Anticommuting sets for the transverse-field Ising model on an infinite chain of linked squares

Each site has a spin ½ with Pauli matrices X, Y, Z, and a string is a product of these. H is the sum of h over all shifts of the site numbers by multiples of 4. Enclose the ground-state energy per cell, e₀, for
  (a) h = −Z₁Z₂ − Z₁Z₃ − Z₂Z₄ − Z₃Z₄ − Z₄Z₅ − 5X₁ − 5X₂ − 5X₃ − 5X₄
  (b) h = −4Z₁Z₂ − 4Z₁Z₃ − 4Z₂Z₄ − 4Z₃Z₄ − 4Z₄Z₅ − 5X₁ − 5X₂ − 5X₃ − 5X₄
  (c) h = −3Z₁Z₂ − 3Z₁Z₃ − 3Z₂Z₄ − 3Z₃Z₄ − 3Z₄Z₅ − 2X₁ − 2X₂ − 2X₃ − 2X₄

Bounds are rounded outwards (lower ones down, upper ones up). Percentages come from the rounded numbers as printed.

(a) Giving each term its own lowest eigenvalue, e₀ ≥ −25. After averaging the state over shifts, a string and its shifts have the same mean. These terms anticommute:
  Z₁Z₂ with X₁, X₂
  Z₁Z₃ with X₁, X₃
  Z₂Z₄ with X₂, X₄
  Z₃Z₄ with X₃, X₄
  Z₄Z₅ with X₄, X₅
A sum Σ aP of mutually anticommuting strings squares to Σ a², so it is at least −√(Σ a²). Splitting the terms into such groups,
  −5X₁ − Z₁Z₂ ≥ −√(25 + 1) = −√26
  −5X₂ − Z₂Z₄ ≥ −√(25 + 1) = −√26
  −5X₃ − Z₁Z₃ ≥ −√(25 + 1) = −√26
  −5X₄ − Z₃Z₄ ≥ −√(25 + 1) = −√26
  −Z₄Z₅ ≥ −1
and e₀ ≥ −1 − 4√26 ≥ −21.3961.

Putting a = ⟨P⟩ gives Σ⟨P⟩² ≤ 1 on any such set. These inequalities can be added with weights, even where the sets overlap. The weighted sets
  3 × {Z₁Z₂, X₁}
  1 × {Z₁Z₂, X₂}
  2 × {Z₁Z₃, X₁}
  2 × {Z₁Z₃, X₃}
  4 × {Z₂Z₄, X₂}
  3 × {Z₃Z₄, X₃}
  1 × {Z₃Z₄, X₄}
  4 × {Z₄Z₅, X₄}
add up to 4⟨Z₁Z₂⟩² + 4⟨Z₁Z₃⟩² + 4⟨Z₂Z₄⟩² + 4⟨Z₃Z₄⟩² + 4⟨Z₄Z₅⟩² + 5⟨X₁⟩² + 5⟨X₂⟩² + 5⟨X₃⟩² + 5⟨X₄⟩² ≤ 20. By Cauchy–Schwarz, with each squared coupling divided by its coefficient in that sum,
  ⟨h⟩² ≤ 20·(1/4 + 1/4 + 1/4 + 1/4 + 1/4 + 25/5 + 25/5 + 25/5 + 25/5) = 425,
so e₀ ≥ −5√17 ≥ −20.6156.

For an upper bound, take the state with X₁ = X₂ = X₃ = X₄ = 1, repeated every four sites. Only products of the fixed strings have nonzero means, so ⟨Z₁Z₂⟩ = ⟨Z₁Z₃⟩ = ⟨Z₂Z₄⟩ = ⟨Z₃Z₄⟩ = ⟨Z₄Z₅⟩ = 0. This gives ⟨h⟩ = −5 − 5 − 5 − 5 = −20.

Hence −20.6156 ≤ e₀ ≤ −20, a gap of 3.1% of the trial energy's depth below the spectrum's mean (at 0). A ring of 12 sites gives −20.254 (uncertified).

(b) Term by term, e₀ ≥ −40. Grouping the terms,
  −5X₁ − 4Z₁Z₂ ≥ −√(25 + 16) = −√41
  −5X₂ − 4Z₂Z₄ ≥ −√(25 + 16) = −√41
  −5X₃ − 4Z₁Z₃ ≥ −√(25 + 16) = −√41
  −5X₄ − 4Z₃Z₄ ≥ −√(25 + 16) = −√41
  −4Z₄Z₅ ≥ −4
and e₀ ≥ −4 − 4√41 ≥ −29.6125.

The weighted sets
  3 × {Z₁Z₂, X₁}
  1 × {Z₁Z₂, X₂}
  2 × {Z₁Z₃, X₁}
  2 × {Z₁Z₃, X₃}
  4 × {Z₂Z₄, X₂}
  3 × {Z₃Z₄, X₃}
  1 × {Z₃Z₄, X₄}
  4 × {Z₄Z₅, X₄}
add up to 4⟨Z₁Z₂⟩² + 4⟨Z₁Z₃⟩² + 4⟨Z₂Z₄⟩² + 4⟨Z₃Z₄⟩² + 4⟨Z₄Z₅⟩² + 5⟨X₁⟩² + 5⟨X₂⟩² + 5⟨X₃⟩² + 5⟨X₄⟩² ≤ 20. By Cauchy–Schwarz,
  ⟨h⟩² ≤ 20·(16/4 + 16/4 + 16/4 + 16/4 + 16/4 + 25/5 + 25/5 + 25/5 + 25/5) = 800,
so e₀ ≥ −20√2 ≥ −28.2843.

For an upper bound, take these blocks side by side (unnormalized, with Z = 1 on ↑), repeated every four sites:
  4|↑⟩ + |↓⟩ on site 1, with ⟨X₁⟩ = 8/17, ⟨Z₁⟩ = 15/17
  3|↑⟩ + |↓⟩ on site 2, with ⟨X₂⟩ = 3/5, ⟨Z₂⟩ = 4/5
  3|↑⟩ + |↓⟩ on site 3, with ⟨X₃⟩ = 3/5, ⟨Z₃⟩ = 4/5
  4|↑⟩ + |↓⟩ on site 4, with ⟨X₄⟩ = 8/17, ⟨Z₄⟩ = 15/17
A term's mean is the product of its parts' means in the blocks. This gives ⟨h⟩ = −4·(15/17)·(4/5) − 4·(15/17)·(4/5) − 4·(4/5)·(15/17) − 4·(4/5)·(15/17) − 4·(15/17)·(15/17) − 5·(8/17) − 5·(3/5) − 5·(3/5) − 5·(8/17) = −7258/289 ≤ −25.1141.

Hence −28.2843 ≤ e₀ ≤ −25.1141, a gap of 13% of the trial energy's depth below the spectrum's mean (at 0). A ring of 12 sites gives −25.423.

(c) Term by term, e₀ ≥ −23. Grouping the terms,
  −2X₁ − 3Z₁Z₂ ≥ −√(4 + 9) = −√13
  −2X₂ − 3Z₂Z₄ ≥ −√(4 + 9) = −√13
  −2X₃ − 3Z₁Z₃ ≥ −√(4 + 9) = −√13
  −2X₄ − 3Z₃Z₄ ≥ −√(4 + 9) = −√13
  −3Z₄Z₅ ≥ −3
and e₀ ≥ −3 − 4√13 ≥ −17.4223.

The weighted sets
  3 × {Z₁Z₂, X₁}
  1 × {Z₁Z₂, X₂}
  2 × {Z₁Z₃, X₁}
  2 × {Z₁Z₃, X₃}
  4 × {Z₂Z₄, X₂}
  3 × {Z₃Z₄, X₃}
  1 × {Z₃Z₄, X₄}
  4 × {Z₄Z₅, X₄}
add up to 4⟨Z₁Z₂⟩² + 4⟨Z₁Z₃⟩² + 4⟨Z₂Z₄⟩² + 4⟨Z₃Z₄⟩² + 4⟨Z₄Z₅⟩² + 5⟨X₁⟩² + 5⟨X₂⟩² + 5⟨X₃⟩² + 5⟨X₄⟩² ≤ 20. By Cauchy–Schwarz,
  ⟨h⟩² ≤ 20·(9/4 + 9/4 + 9/4 + 9/4 + 9/4 + 4/5 + 4/5 + 4/5 + 4/5) = 289,
so e₀ ≥ −17.

For an upper bound, take these blocks side by side, repeated every four sites:
  7|↑⟩ + |↓⟩ on site 1, with ⟨X₁⟩ = 7/25, ⟨Z₁⟩ = 24/25
  6|↑⟩ + |↓⟩ on site 2, with ⟨X₂⟩ = 12/37, ⟨Z₂⟩ = 35/37
  6|↑⟩ + |↓⟩ on site 3, with ⟨X₃⟩ = 12/37, ⟨Z₃⟩ = 35/37
  7|↑⟩ + |↓⟩ on site 4, with ⟨X₄⟩ = 7/25, ⟨Z₄⟩ = 24/25
This gives ⟨h⟩ = −3·(24/25)·(35/37) − 3·(24/25)·(35/37) − 3·(35/37)·(24/25) − 3·(35/37)·(24/25) − 3·(24/25)·(24/25) − 2·(7/25) − 2·(12/37) − 2·(12/37) − 2·(7/25) ≤ −16.0793.

Hence −17 ≤ e₀ ≤ −16.0793, a gap of 5.7% of the trial energy's depth below the spectrum's mean (at 0). A ring of 12 sites gives −16.118.